Adsorbed layer on the checkerboard lattice, with V₁, V₂, V₃ and W

The infinite checkerboard lattice consists of the integer points (x, y) with x + y odd, with metric R² = x² + y². Only symmetries that also keep the grid of points with x and y both even count. Each site has an occupation n = 0 or 1, and H = Σ V nᵢnⱼ + Σ W nᵢnⱼnₖ, counting each pair once, with couplings labelled by symmetry class. The particles model adatoms on the bridge sites of an fcc(100) face, ignoring any lower symmetry of the substrate. W acts on every image of the right triangle (1,0), (0,1), (2,1) (2 per site).

class | R² | example | pairs per site
1 | 2 | (1,0) to (0,1) | 2
2 | 4 | (−1,0) to (1,0) | 1
3 | 8 | (−1,0) to (1,2) | 2

Bound the least energy per site E₀ at each coverage θ from 0 to 1, for (V₁, V₂, V₃, W) = (6, 2, 1, −1), (5, 1, −2, 2), (4, −1, 1, 2), (4, −3, 2, −2) and (4, −1, 2, −1).

With spatial averages θ = ⟨n⟩, P = ⟨nᵢnⱼ⟩ and T = ⟨nᵢnⱼnₖ⟩, the energy per site is E = 2V₁P₁ + V₂P₂ + 2V₃P₃ + 2WT. An inequality that holds in every state of a small cluster can be averaged over all the cluster's symmetry images. That makes it a linear constraint on these moments in any configuration, periodic or not. Below, a, b, c, … are the values on a cluster's sites, in order, and brackets give the classes of their pairs. Coexisting domains of two structures attain the chord between their points (θ, E). Kanamori's method proves a chord to be E₀ by writing E minus the chord as a sum of nonnegative terms.

For (6, 2, 1, −1), E = 12P₁ + 2P₂ + 2P₃ − 2T. A search of periodic cells suggests these structures, with moments (θ, P₁, P₂, P₃, T):
I: the empty lattice; (0, 0, 0, 0, 0); E = 0
II: particles only where y ≡ 1 mod 4 (4-site cell); (1/4, 0, 0, 0, 0); E = 0
III: particles only where y ≡ 0 mod 3 (6-site cell); (1/3, 0, 1/6, 0, 0); E = 1/3
IV: particles only where x ≡ 0 mod 2 (2-site cell); (1/2, 0, 1/2, 1/2, 0); E = 2
V: vacancies only where y ≡ 1 mod 4 (4-site cell); (3/4, 1/2, 1/2, 1/2, 1/2); E = 7
VI: the full lattice; (1, 1, 1, 1, 1); E = 14

On the right triangle a (1,0), b (0,1), c (2,1) [ab, ac in class 1; abc in T], ⟨ab(1−c) + ac(1−b)⟩ = 2P₁ − 2T, so L₁ = P₁ − T ≥ 0.
Chord I–II is exact, as E = 2L₁ + 10P₁ + 2P₂ + 2P₃ ≥ 0.
On the square a (0,−1), b (−1,0), c (1,0), d (0,1) [ab, ac, bd, cd in class 1; ad, bc in 2], the integer N = a+b+c+d has ⟨N⟩ = 4θ and ⟨N²⟩ = 4θ + 8P₁ + 4P₂, so (N−1)(N−2) ≥ 0 gives L₂ = 1 − 4θ + 4P₁ + 2P₂ ≥ 0.
Chord II–III is exact, as E − (4θ − 1) = 2L₁ + L₂ + 6P₁ + 2P₃ ≥ 0.
On (0,−1), (1,0), (2,1) [ab, bc in 1; ac in 3], (a+b+c−1)(a+b+c−2) ≥ 0 gives L₃ = 1 − 3θ + 2P₁ + P₃ ≥ 0.
Chord III–IV is exact, as E − (10θ − 3) = 2L₁ + L₂ + 2L₃ + 2P₁ ≥ 0.
On the sites of L₂, N = a+b+c+d has ⟨N⟩ = 4θ and ⟨N²⟩ = 4θ + 8P₁ + 4P₂, so (N−2)(N−3) ≥ 0 gives L₄ = 3 − 8θ + 4P₁ + 2P₂ ≥ 0.
On a (−1,0), b (1,0), c (0,1), d (1,2) [bc, cd in 1; ab in 2; ad in 3; bcd in T], L₅ = ⟨(1−b)(1−c)(1−d) + ad(1−b) + b(1−a)(1−d)⟩ = 1 − 2θ + 2P₁ − P₂ + P₃ − T ≥ 0.
Chord IV–V is exact, as E − (20θ − 8) = 2L₄ + 2L₅ ≥ 0.
On (−1,0), (1,0) [in class 2], L₆ = ⟨(1−a)(1−b)⟩ = 1 − 2θ + P₂ ≥ 0.
On (1,0), (0,1) [in class 1], L₇ = ⟨(1−a)(1−b)⟩ = 1 − 2θ + P₁ ≥ 0.
Chord V–VI is exact, as E − (28θ − 14) = 2L₅ + 4L₆ + 8L₇ ≥ 0.

So at chemical potential μ the ground state has θ = 1/4 for 0 < μ < 4, θ = 1/3 for 4 < μ < 10, θ = 1/2 for 10 < μ < 20 and θ = 3/4 for 20 < μ < 28. A linear program at fixed θ also bounds E₀, starting from the range that the one-site moment leaves each term alone (Fréchet's inequalities). The table gives its bound at the θ of II, III, IV and V as larger clusters are admitted, and the worst gap there, relative to the 7/4 by which IV beats a random arrangement with the same θ, which has E = 15/4.

θ | 1/4 | 1/3 | 1/2 | 3/4 | gap
each term alone (Fréchet) | −1/2 | −2/3 | −1 | 13/2 | 171%
plus L on ≤ 3 sites | 0 | 0 | 1 | 7 | 57%
plus L on ≤ 4 sites | 0 | 1/3 | 2 | 7 | 0

For (5, 1, −2, 2), E = 10P₁ + P₂ − 4P₃ + 4T. The candidates are:
I: θ = 0, E = 0
VII: particles only at (0,1), with periods (2,2), (2,−2) (4-site √2×√2 cell); (1/4, 0, 0, 1/4, 0); E = −1
IV: θ = 1/2, E = −3/2
VIII: vacancies only at (1,0), with periods (2,2), (2,−2) (4-site √2×√2 cell); (3/4, 1/2, 1/2, 3/4, 1/4); E = 7/2
VI: θ = 1, E = 11

On (−1,0), (1,2) [in class 3], L₈ = ⟨a(1−b)⟩ = θ − P₃ ≥ 0.
Chord I–VII is exact, as E + 4θ = 4L₈ + 10P₁ + P₂ + 4T ≥ 0.
Chord VII–IV is exact, as E − (−2θ − 1/2) = (1/2)L₂ + 4L₈ + 8P₁ + 4T ≥ 0.
On the square a (1,0), b (0,1), c (2,1), d (1,2), add these lines, whose means follow the arrows:
  −(a + b + c + d) → −4θ
  abc + abd + acd + bcd → 4T
Over 2⁴ states the least sum is −2, so L₉ = 1 − 2θ + 2T ≥ 0.
Chord IV–VIII is exact, as E − (20θ − 23/2) = (1/2)L₄ + 8L₇ + 4L₈ + 2L₉ ≥ 0.
On the sites of L₁, L₁₀ = ⟨a(1−b)(1−c)⟩ = θ − 2P₁ + T ≥ 0.
Chord VIII–VI is exact, as E − (30θ − 19) = L₆ + 18L₇ + 4L₈ + 4L₁₀ ≥ 0.
So θ = 1/4 for −4 < μ < −2, θ = 1/2 for −2 < μ < 20 and θ = 3/4 for 20 < μ < 30.

For (4, −1, 1, 2), E = 8P₁ − P₂ + 2P₃ + 4T. The candidates are:
I: θ = 0, E = 0
IX: particles only where y ≡ 0 mod 4 (4-site cell); (1/4, 0, 1/4, 0, 0); E = −1/4
III: θ = 1/3, E = −1/6
IV: θ = 1/2, E = 1/2
X: vacancies only where y ≡ 0 mod 3 (6-site cell); (2/3, 1/3, 1/2, 1/3, 1/6); E = 7/2
XI: vacancies only where y ≡ 0 mod 4 (4-site cell); (3/4, 1/2, 3/4, 1/2, 1/4); E = 21/4
VI: θ = 1, E = 13

On the sites of L₆, L₁₁ = ⟨b(1−a)⟩ = θ − P₂ ≥ 0.
Chord I–IX is exact, as E + θ = L₁₁ + 8P₁ + 2P₃ + 4T ≥ 0.
On a (−1,0), b (1,0), c (−2,1), d (0,1), e (1,2) [ac, ad, bd, de in 1; ab in 2; be, cd in a further class 2′, with R² = 4; ae in 3; bc, ce in a further class 4, with R² = 10], N = 2a−b+c+d+e has ⟨N⟩ = 4θ and ⟨N²⟩ = 8θ + 8P₁ − 4P₂ + 4P₃, so (N−1)(N−2) ≥ 0 gives L₁₂ = 1 − 2θ + 4P₁ − 2P₂ + 2P₃ ≥ 0.
Chord IX–III is exact, as E − (θ − 1/2) = (1/2)L₁₂ + 6P₁ + P₃ + 4T ≥ 0.
Chord III–IV is exact, as E − (4θ − 3/2) = L₃ + (1/2)L₁₂ + 4P₁ + 4T ≥ 0.
Chord IV–X is exact, as E − (18θ − 17/2) = L₃ + L₅ + 4L₇ + (5/2)L₉ ≥ 0.
On the sites of L₈, L₁₃ = ⟨(1−a)(1−b)⟩ = 1 − 2θ + P₃ ≥ 0.
Chord X–XI is exact, as E − (21θ − 21/2) = L₅ + 6L₇ + (5/2)L₉ + L₁₃ ≥ 0.
Chord XI–VI is exact, as E − (31θ − 18) = 16L₇ + 4L₁₀ + L₁₁ + 2L₁₃ ≥ 0.
So θ = 1/4 for −1 < μ < 1, θ = 1/3 for 1 < μ < 4, θ = 1/2 for 4 < μ < 18, θ = 2/3 for 18 < μ < 21 and θ = 3/4 for 21 < μ < 31.

For (4, −3, 2, −2), E = 8P₁ − 3P₂ + 4P₃ − 4T. The candidates are:
I: θ = 0, E = 0
IX: θ = 1/4, E = −3/4
III: θ = 1/3, E = −1/2
IV: θ = 1/2, E = 1/2
V: θ = 3/4, E = 5/2
VI: θ = 1, E = 5

Chord I–IX is exact, as E + 3θ = 4L₁ + 3L₁₁ + 4P₁ + 4P₃ ≥ 0.
On a (−1,0), b (1,0), c (0,1), d (2,1), e (1,2) [bc, bd, ce, de in 1; ab in 2; be, cd in 2′; ae in 3; bce, bde, cde in T], L₁₄ = ⟨bcd(1−e) + (1−b)(1−c)(1−d)(1−e) + 2ae(1−b) + 2b(1−a)(1−e)⟩ = 1 − 2θ + 4P₁ − 2P₂ + 2P₃ − 3T ≥ 0.
Chord IX–III is exact, as E − (3θ − 3/2) = (3/2)L₁₄ + 2P₁ + P₃ + (1/2)T ≥ 0.
Chord III–IV is exact, as E − (6θ − 5/2) = L₃ + (3/2)L₁₄ + (1/2)T ≥ 0.
On a (0,−1), b (−1,0), c (1,0), d (0,1), e (2,1), f (1,2), add:
  −(c + d) − 2(a + b) − 3(e + f) → −12θ
  3(ce + df) + 2cd + ab + ac + bd + ef → 12P₁
  −2(ad + bc) → −4P₂
  3(ae + bf) → 6P₃
  −(cef + def) − 2(cde + cdf) → −6T
Over 2⁶ states the least sum is −5, so L₁₅ = 5 − 12θ + 12P₁ − 4P₂ + 6P₃ − 6T ≥ 0.
Chord IV–V is exact, as E − (8θ − 7/2) = L₅ + (1/2)L₁₅ ≥ 0.
Chord V–VI is exact, as E − (10θ − 5) = L₅ + 2L₇ + L₁₃ + L₁₄ ≥ 0.
So θ = 1/4 for −3 < μ < 3, θ = 1/3 for 3 < μ < 6, θ = 1/2 for 6 < μ < 8 and θ = 3/4 for 8 < μ < 10. At θ = 1/3 the linear program's bound, with Fréchet's inequalities always kept, drops from −1/2 to −2/3 without L₁₄. No other single L matters there.

For (4, −1, 2, −1), E = 8P₁ − P₂ + 4P₃ − 2T. The candidates are:
I: θ = 0, E = 0
IX: θ = 1/4, E = −1/4
III: θ = 1/3, E = −1/6
X: θ = 2/3, E = 19/6
V: θ = 3/4, E = 9/2
VI: θ = 1, E = 9

Chord I–IX is exact, as E + θ = 2L₁ + L₁₁ + 6P₁ + 4P₃ ≥ 0.
Chord IX–III is exact, as E − (θ − 1/2) = 2L₁ + (1/2)L₁₂ + 4P₁ + 3P₃ ≥ 0.
On a (−1,−2), b (−2,−1), c (0,−1), d (−1,0), e (1,0), f (0,1), g (2,1), k (1,2), add:
  −2(a + b + c + d + e + f + g + k) → −16θ
  2(ac + bd + ce + df + eg + fk) + ab + cd + ef + gk → 16P₁
  −2(cf + de) → −4P₂
  2(ae + bf + cg + dk) → 8P₃
  −(abc + abd + acd + bcd + efg + efk + egk + fgk) → −8T
Over 2⁸ states the least sum is −6, so L₁₆ = 3 − 8θ + 8P₁ − 2P₂ + 4P₃ − 4T ≥ 0.
Chord III–X is exact, as E − (10θ − 7/2) = 2L₃ + (1/2)L₁₆ ≥ 0.
Chord X–V is exact, as E − (16θ − 15/2) = 4L₇ + 2L₁₃ + (1/2)L₁₆ ≥ 0.
Chord V–VI is exact, as E − (18θ − 9) = (1/2)L₁ + (11/2)L₇ + 3L₁₃ + (1/2)L₁₄ ≥ 0.
So θ = 1/4 for −1 < μ < 1, θ = 1/3 for 1 < μ < 10, θ = 2/3 for 10 < μ < 16 and θ = 3/4 for 16 < μ < 18.

The searches whose results were kept took 1 s.